An exciton in a polarizable monolayer in a magnetic field

The Rytova–Keldysh attraction with screening length r₀ = 10 is v = ∫₀^∞ e^(−t) dt/√(r² + 100t²). In excitonic units the relative motion in the continuum plane has H = −½∇² + V, with V = −v + 0.125r² for equal masses and zero pseudomomentum in a field B = 1. Enclose E, the third level with angular momentum m = 0.

Bounds are rounded outwards (lower ones down, upper ones up), and coefficients so as to lower each tangent and raise the parabola. Gaps and percentages come from the printed numbers.

Near 0, v ≈ 0.1 ln(11.23/r) + 0.01r, and far out v ≈ 1/r − 100/r³. Since V ≥ −1/r, the Coulomb level with two nodes, n = 5/2, gives E ≥ −1²/(2·2.5²) = −2/25. V is convex in 1/r, so it lies above its tangent at r = 2.2, 1.716 − 2.846/r. Hence E ≥ 1.716 − 2.846²/(2·2.5²) ≥ 1.068. V is concave in r², so it lies below the parabola −0.19 + 0.1289r² that touches at r = 3.2. Its frequency is ω = √0.2578, so E ≤ −0.19 + 5ω ≤ 2.349.

Some values, each from the unrounded v:
r | r·v | V | tangent | parabola
0.08 | 0.0396 | −0.494 | −33.9 | −0.189
0.3 | 0.110 | −0.354 | −7.77 | −0.178
0.7 | 0.199 | −0.223 | −2.35 | −0.127
1 | 0.251 | −0.126 | −1.13 | −0.0611
2 | 0.379 | 0.310 | 0.293 | 0.326
3 | 0.470 | 0.968 | 0.767 | 0.970
4 | 0.538 | 1.87 | 1.00 | 1.87
7 | 0.673 | 6.03 | 1.31 | 6.13
10 | 0.755 | 12.4 | 1.43 | 12.7

Temple's E ≥ ⟨H⟩ − variance/(ρ − ⟨H⟩) needs a floor ρ under all but three levels of m = 0. The tangent at r = 2.6, with n = 7/2, gives 2.448 − 4.605²/(2·3.5²) ≥ 1.582, which is below E. Counting nodes in a staircase below V gives ρ = 3.28.

Lehmann's and Ritz's bounds from (1 + αr)exp(−αr), with a geometric sequence of α chosen afresh in each row. The moments (uncertified) are Ritz's, and the variance is that of the mixture with the highest Temple bound. Gaps are relative to the last ⟨v⟩.
functions | first α | ratio | ⟨r⟩ | ⟨v⟩ | variance | lower | upper | gap/⟨v⟩ | seconds, given the α
3 | 1.2 | 1.2 | 2.20 | 0.240 | 0.41 | 1.2 | 3.0 | 9.8 | 0.08
4 | 1 | 1.5 | 2.97 | 0.191 | 0.64 | 1.2 | 2.7 | 8.2 | 0.05
5 | 1 | 1.2 | 2.89 | 0.187 | 0.40 | 1.97 | 2.43 | 2.5 | 0.05
7 | 0.9 | 1.2 | 2.84 | 0.185 | 0.11 | 2.24 | 2.35 | 0.60 | 0.05
10 | 0.9 | 1.2 | 2.81 | 0.185 | 0.022 | 2.302 | 2.319 | 0.092 | 0.2
14 | 1 | 1.2 | 2.82 | 0.184 | 0.0015 | 2.3149 | 2.3163 | 0.0076 | 0.09
19 | 0.7 | 1.2 | 2.82 | 0.184 | 2.9e-4 | 2.31589 | 2.31614 | 0.0014 | 0.1

So 2.31589 ≤ E ≤ 2.31614. Half of the variance comes from r < 5.2 with three functions, and from r < 3.9 with 19. Relative to ⟨v⟩, the earlier lower bounds fall short of the best upper one by 1300% (Coulomb) and 678% (tangent).

Some low levels:
m, level | tangent | parabola | lower | upper
0, 1 | −0.0055 | 0.2786 | 0.25041 | 0.25043
1, 1 | 0.5372 | 0.8099 | 0.79680 | 0.79682
0, 2 | 0.5372 | 1.3271 | 1.29532 | 1.29542
2, 1 | 1.068 | 1.3271 | 1.31862 | 1.31865
1, 2 | 1.068 | 1.841 | 1.81722 | 1.81742
0, 3 | 1.068 | 2.349 | 2.31589 | 2.31614
So 2p lies at least 0.498 below 2s.